Bottom of the lowest band, from local energies, in a body-centred cubic lattice with space group Im3̄m

A particle in the infinite continuum has H = −∇² + V, where

V = 1.5 C₁
C₁ = cos(x + y) + cos(x − y) + cyclic

Lengths are in units of a/2π and energies of (2πħ/a)²/2m, for a cube of side a. Reciprocal vectors G = (h, j, l) have integer entries with h + j + l even, and |G|² = h² + j² + l². Bound the least energy E₀, which is measured from V's mean. “+ cyclic” adds the two images, under x → y → z → x, of all the terms before it in its sum.

Bounds are rounded outwards (lower ones down, upper ones up). Percentages come from the printed numbers.

Term by term V ≥ −(1.5×6) = −9, and subdividing the cell proves V ≥ v = −3.01. To improve on E₀ ≥ −3.01, write H = (∇ + ∇S)†·(∇ + ∇S) + ε, with S real and periodic. Here ε = V + ∇²S − |∇S|² is the local energy of exp(−S). The first term is nonnegative and annihilates exp(−S), so min ε ≤ E₀ ≤ max ε (Barta).

Build S from C₁. Each symmetrized wave C below has −∇²C = tC, so its coefficient in ∇Cᵢ·∇Cⱼ is that in CᵢCⱼ times (tᵢ + tⱼ − t)/2.

wave | t | size at most
C₁ | 2 | 6
C₂ = cos 2x + cos 2y + cos 2z | 4 | 3
C₃ = cos 2x cos y cos z + cyclic | 6 | 3
C₄ = cos(2x + 2y) + cos(2x − 2y) + cyclic | 8 | 6

C₁² = 3 + 2 C₁ + 2 C₂ + 4 C₃ + (1/2) C₄, so |∇C₁|² = 6 + 2 C₁ − 4 C₃ − C₄

For S = s₁C₁, ε has mean −6 s₁², and its terms include C₁ times 1.5 − 2 s₁ − 2 s₁².

The coefficient 0.75 would make ∇²S cancel V. Tuned for a term-by-term estimate, S = 0.5 C₁ gives
ε = −1.5 + C₃ + 0.25 C₄.
The waves add up to at most 4.500 in size, so E₀ ≥ −6.00, which is no better than v.

Tuned for the true minimum, S = 0.34 C₁ gives
ε = −0.6936 + 0.5888 C₁ + 0.4624 C₃ + 0.1156 C₄.
At (0, 0, π), ε ≈ −1.64, and subdivision proves −1.67 ≤ ε ≤ 5.0 everywhere.

Since min ε is concave in S, it can be maximized numerically, and then proved by subdivision. The listed waves join S in order of their terms' sizes in the last ε above. The shortfall is measured from the upper end of −1.31882 ≤ E₀ ≤ −1.31881, which Ritz's method and a Schur complement give in 940 fully symmetric functions (the ground state is positive, so it has that symmetry).

waves in S | rounded coefficient of C₁ | E₀ ≥ | relative shortfall | time
C₁ | 0.34 | −1.664 | 26% | 0.3 s
+ C₃, C₄ | 0.42 | −1.479 | 12% | 0.5 s
+ C₂ | 0.42 | −1.389 | 5.3% | 0.5 s
+ 4 more from the previous row's ε | 0.45 | −1.342 | 1.8% | 0.8 s
+ 8 more from the previous row's ε | 0.46 | −1.3246 | 0.44% | 1.3 s

Add one wave to C₁ and optimize again. C₂ with a rounded coefficient of −0.035 gives E₀ ≥ −1.506 (removing 46% of the shortfall), C₃ with 0.021 gives −1.595 (20%) and C₄ with −0.0019 gives −1.642 (6.4%).

Second-order perturbation theory gives −1.5²×3/2 ≈ −3.375, which is provably too low, by about 156% of |E₀|.